Diffusion coefficient of a lattice gas whose particles have two internal states

Each site of an infinite chain is empty (0) or holds one particle, in state X or Y. Strings of adjacent sites change at these rates:
X0 ⇌ 0X: 2 both ways
Y0 ⇌ 0Y: 1 both ways
X0 ⇌ 0Y: 1/2 forward, 1/4 back
0X ⇌ Y0: 1/2 forward, 1/4 back
In equilibrium the sites are independent, and 0, X, Y have probabilities 1/4, 1/4, 1/2. Particles are conserved, so there is no gap: if nothing else is conserved, hydrodynamics predicts that a wave of small wave number k relaxes at the rate Dk². Bound the Green–Kubo coefficient D.

Bounds are rounded outwards (lower ones down, upper ones up). Percentages come from the printed bounds, and the one after “at least” is rounded down.

The density is 3/4, and the particle number's variance per site is χ = 3/16. By the Varadhan–Spohn formula, Dχ is the infimum of ΣPc(d + δG)². The sum is over the forward moves, of probability P, rate c and particle displacement d, and δG is the change in any weighted count G of local patterns. G = 0 gives Dχ ≤ (1/16)(2) + (1/8) + (1/16)(1/2) + (1/16)(1/2) = 5/16, so D ≤ 5/3.

Upper bounds. Let N count a pattern, with * for any site. Scaling one count optimally removes b²/A, where b = ΣPc·d·δG and A = ΣPc·δG². For G = N(XY) − N(YX), the flux Pc splits by (d, δG) as (−1, −1): 3/256, (−1, 0): 1/64, (−1, 1): 1/256, (1, −2): 1/128, (1, −1): 13/256, (1, 0): 15/128, (1, 1): 19/256, (1, 2): 1/32. The distinct gains from a pattern of up to 3 sites that contains no 0, alone or less its mirror image:
G | b | A | D ≤
N(XY) | 5/128 | 7/64 | 1.593
N(XXY) | 5/512 | 59/2048 | 1.650
N(XYY) | 5/256 | 29/512 | 1.631
N(XY) − N(YX) | 5/64 | 19/64 | 1.558
N(XXY) − N(YXX) | 5/256 | 1/16 | 1.635
N(XYY) − N(YYX) | 5/128 | 17/128 | 1.606
Together, N(XY) − N(YX) and N(X*Y) − N(Y*X) have A = [[38,−16], [−16,35]]/128 and b = (5/64, 0). The weights −A⁻¹b = (−175/537, −80/537) remove b·A⁻¹b, and give D ≤ 1.531.

Lower bounds. Take other reversible rates a, of either sign, on the same moves, such that forward minus backward rates in a window equal h(window less its last site) − h(window less its first). Then ΣPa·δG = 0 for every G, and Cauchy–Schwarz gives Dχ ≥ (ΣPad)²/Σ(Pa²/c).
With each rule padded to 2 sites, take a = 5 for X0→0X, 6 for Y0→0Y, 2 for X0→0Y, −2 for 0X→Y0. Then h = 7[X] + 7[Y], where brackets test a pattern. So Dχ ≥ (21/16)²/(201/32), and D ≥ 98/67.
With each rule padded to 4 sites, take a = 17 for 0X00→00X0, 15 for 0X0X→00XX, 15 for 0X0Y→00XY, 15 for XX00→X0X0, 13 for XX0X→X0XX, 13 for XX0Y→X0XY, 15 for YX00→Y0X0, 13 for YX0X→Y0XX, 13 for YX0Y→Y0XY, 14 for 0Y00→00Y0, 15 for 0Y0X→00YX, 15 for 0Y0Y→00YY, 15 for XY00→X0Y0, 16 for XY0X→X0YX, 16 for XY0Y→X0YY, 15 for YY00→Y0Y0, 16 for YY0X→Y0YX, 16 for YY0Y→Y0YY, 6 for 0X00→00Y0, 8 for 0X0X→00YX, 8 for 0X0Y→00YY, 4 for XX00→X0Y0, 6 for XX0X→X0YX, 6 for XX0Y→X0YY, 4 for YX00→Y0Y0, 6 for YX0X→Y0YX, 6 for YX0Y→Y0YY, −6 for 00X0→0Y00, −4 for 00XX→0Y0X, −4 for 00XY→0Y0Y, −8 for X0X0→XY00, −6 for X0XX→XY0X, −6 for X0XY→XY0Y, −8 for Y0X0→YY00, −6 for Y0XX→YY0X, −6 for Y0XY→YY0Y. Then h = 23[*X*] − 4[*XX] − 4[*XY] + 17[*Y*] + 2[*YX] + 2[*YY] − 4[XX*] + 4[XXX] + 4[XXY] + 2[XY*] − 2[XYX] − 2[XYY] − 4[YX*] + 4[YXX] + 4[YXY] + 2[YY*] − 2[YYX] − 2[YYY]. So Dχ ≥ (57/16)²/(365/8), and D ≥ 1.483.

Optimizing over all patterns, or all such rates, within a window:
sites | independent choices of a | D ≥ | D ≤ | seconds
2 | 2 | 1.463 | 1.558 | <0.01
3 | 4 | 1.463 | 1.530 | 0.01
4 | 13 | 1.485 | 1.520 | 0.08
5 | 35 | 1.485 | 1.516 | 0.9
6 | 110 | 1.496 | – | 0.6

So 1.496 ≤ D ≤ 1.516, a width of 1.3% of the upper bound. The uncorrelated estimate G = 0 is too high by at least 9.9%. With the same rates at other densities (a on 5 sites, G on 4):
density | bound from G = 0 | D ≥ | D ≤
1/4 | 1.667 | 1.572 | 1.603
1/2 | 1.667 | 1.519 | 1.556
9/10 | 1.667 | 1.471 | 1.502
27/28 | 1.667 | 1.466 | 1.495